Bounds on ground-state correlations in the Emery model on the Cu₂O₃ ladder

Spin-½ holes move on an infinite one-dimensional lattice with sites A, B, C, D and E in each cell. A and B are copper, and the rest oxygen. Each cell's bonds, with the far end's cell offset in brackets, are of two types:
  α (Cu–O): A–C, B–D, C–A(1), D–B(1)
  β (Cu–O): A–E, B–E
Coordination numbers are 3 for A and B, and 2 for C, D and E.

  H = Σ_bonds [−t T_ij + V n_i n_j] + Σ_sites [U d_i + ε n_i],

with T_ij = Σ_σ (c†_iσ c_jσ + h.c.), n_i = n_i↑ + n_i↓ and d_i = n_i↑ n_i↓. Here t = 1 and V = 0.5; U = 10, ε = 0 on A and B; U = 0, ε = 1 on C, D and E. There are n = 3/5 holes per site, or 3 per cell, and e is the ground-state energy per site. What can be proved about ⟨d(A0)⟩ and ⟨n(E0)⟩ and about other local means, in any ground state averaged over the translations and point symmetries of H? Sites are named by position, so B1 is site B of cell 1.

Bounds and proved ranges are rounded outwards (lower ends down, upper ends up). Percentages and ratios come from the printed numbers.

Averaging also over spin rotations changes none of the means bounded here. The state's expectation values (moments) have the given density, and obey four more kinds of constraint. Minimizing and maximizing a mean over all symmetric moments that do so is a semidefinite program, whose dual certifies the range.

Positivity: ⟨O†O⟩ ≥ 0 for every O on one bond, and for all linear combinations of the following. Operators are taken from windows: those of radius 0 to 3, counted in bonds, around the site A0 hold 1, 4, 7 and 13 sites. The largest supplies c_i; b_i. That of radius 2 supplies S_i; {n_i, n_i²}; c_i c_i; c†_i c_j; c_i c_j; ñ_i c_j; S_i c_j; c†_i c_j c_j. Here a pair i, j is a bond; ñ_i = n_i − 1; b_iσ = (2n_i,−σ − 1)c_iσ; S is the spin. Adjoints and all spin components are included. Positivity is also imposed for all O on the sites A0 B0 E0, A0 C0 E0, A0 C0 A1 and C0 A1 C1. These involve 819 moments and give e ≥ −0.4733.

Energy: a ground state lies below every trial state. Uncorrelated sites, filled at random so as to minimize just the on-site terms, have energy 0.4. A Hartree–Fock state in a doubled cell (local spins up to 0.15, hardly any net spin) gives e ≤ −0.3089. Matrix-product states of bond dimension 16, 40 and 100 give e ≤ −0.3890, −0.4197 and −0.4279. So the moments' energy is held below −0.4279.

Stationarity: ⟨[H, O]⟩ = 0 for every number-conserving O. A search among O of low degree gave 21 independent equations with no new moments, raising the bound to −0.4728. Examples follow. We write X_ij = Σ_σ (c†_iσ c_jσ + h.c.) n_i,−σ.
O = Σ_σ c†_iσ c_jσ − h.c., with i = E0, j = A0, gives after merging equivalent terms
  −2⟨n(A0)⟩ + 2⟨n(E0)⟩ − ⟨T(A0,B0)⟩ + ⟨T(A0,E0)⟩ − 9.5⟨X(A0,E0)⟩ − 0.5⟨X(E0,A0)⟩ + 2⟨T(C0,E0)⟩ + 0.5⟨n(A0) T(B0,E0)⟩ − ⟨n(C0) T(A0,E0)⟩ = 0.
From the best trial state's unrounded means these terms are about −1.20120, 1.39720, −0.28332, 0.93597, −1.46946, −0.17795, 0.98614, 0.25514 and −0.44007, with sum 0.00245. Without stationarity, the moments found at the lowest and highest ⟨d(A0)⟩ make it 1.16 and −1.29.
O = Σ_σ c†_iσ c_jσ − h.c., with i = C1, j = A1, gives after merging equivalent terms
  −2⟨n(A1)⟩ + 2⟨n(C1)⟩ + ⟨T(A1,C1)⟩ − 9.5⟨X(A1,C1)⟩ − 0.5⟨X(C1,A1)⟩ + ⟨T(C1,E1)⟩ − ⟨T(A1,A2)⟩ + ⟨T(C0,C1)⟩ − 0.5⟨n(E1) T(A1,C1)⟩ + 0.5⟨n(A1) T(C1,A2)⟩ − 0.5⟨n(C0) T(A1,C1)⟩ = 0.
From the best trial state's unrounded means these terms are about −1.20120, 1.10020, 0.80590, −1.23833, −0.12098, 0.49307, −0.18478, 0.54546, −0.23802, 0.22451 and −0.17342, with sum 0.01241. Without stationarity, the moments found at the lowest and highest ⟨d(A0)⟩ make it 1.16 and −1.27.

Stability: the state is a ground state of H − μN for some chemical potential μ, so ⟨O†[H − μN, O]⟩ ≥ 0. This is imposed for linear combinations of one-site operators from the window of radius 2. Since μ is unknown, they have to conserve N. For Hermitian O it is the sum rule ⟨[O, [H, O]]⟩ ≥ 0:
  O = d(A0) gives 2⟨X(A0,C0)⟩ + ⟨X(A0,E0)⟩ ≥ 0;
  O = n(A0) gives 2⟨T(A0,C0)⟩ + ⟨T(A0,E0)⟩ ≥ 0.

The table has the proved ranges as constraints are added, and then as some are weakened again.
constraints | ⟨d(A0)⟩ | ⟨n(E0)⟩ | seconds
single bonds and energy | 0.0000 to 0.1748 | 0.000 to 1.760 | 0.1
positivity and energy | 0.0016 to 0.0559 | 0.175 to 1.097 | 4
+ stationarity | 0.0130 to 0.0316 | 0.294 to 0.942 | 3
+ stability | 0.0130 to 0.0316 | 0.294 to 0.942 | 3
all four, with the mean-field ceiling −0.3089 | 0.0040 to 0.0584 | 0.119 to 1.223 | 3
no energy ceiling | 0.0000 to 0.4884 | 0.000 to 1.827 | 2
no energy ceiling and no stability | 0.0000 to 0.6858 | 0.000 to 1.838 | 3
For ⟨d(A0)⟩, stationarity narrows the range by 66%. With no ceiling it is 26 times as wide, and there stability cuts 29% of the range. For ⟨n(E0)⟩, stationarity narrows the range by 30%. With no ceiling it is 2.8 times as wide.

With all constraints, the proved ranges are these, beside uncertified values.
mean | bonds apart | proved range | best trial state | mean field
⟨n(E0)⟩ | 0 | 0.294 to 0.942 | 0.699 | 0.826
⟨n(C0)⟩ | 0 | 0.427 to 0.757 | 0.550 | 0.580
⟨n(A0)⟩ | 0 | 0.538 to 0.678 | 0.601 | 0.507
⟨d(A0)⟩ | 0 | 0.0130 to 0.0316 | 0.0182 | 0.0422
⟨d(E0)⟩ | 0 | 0.004 to 0.266 | 0.119 | 0.164
⟨d(C0)⟩ | 0 | 0.022 to 0.194 | 0.076 | 0.084
⟨T(A0,E0)⟩ | 1 | 0.573 to 1.036 | 0.936 | 0.921
⟨T(A0,C0)⟩ | 1 | 0.735 to 0.978 | 0.806 | 0.811
⟨T(C0,C1)⟩ | 2 | 0.191 to 0.836 | 0.545 | 0.541
⟨T(A0,A1)⟩ | 2 | −0.014 to 0.407 | 0.185 | 0.189
⟨S(A0)·S(E0)⟩ | 1 | −0.231 to 0.001 | −0.123 | −0.091
⟨S(A0)·S(C0)⟩ | 1 | −0.171 to −0.035 | −0.087 | −0.058
⟨S(C0)·S(E0)⟩ | 2 | −0.173 to 0.059 | −0.019 | −0.030
⟨n(A0) n(E0)⟩ | 1 | 0.088 to 0.480 | 0.308 | 0.311
⟨n(A0) n(C0)⟩ | 1 | 0.140 to 0.361 | 0.243 | 0.199
⟨n(C0) n(E0)⟩ | 2 | 0.065 to 0.657 | 0.352 | 0.437

The sign of the spin correlation is antiferromagnetic for ⟨S(A0)·S(C0)⟩, and left open for ⟨S(A0)·S(E0)⟩ and ⟨S(C0)·S(E0)⟩. The ranges exclude the mean-field value of ⟨n(A0)⟩ and ⟨d(A0)⟩. The energy itself is known to 5.4% of the 0.8279 gained over the uncorrelated sites: −0.4728 ≤ e ≤ −0.4279.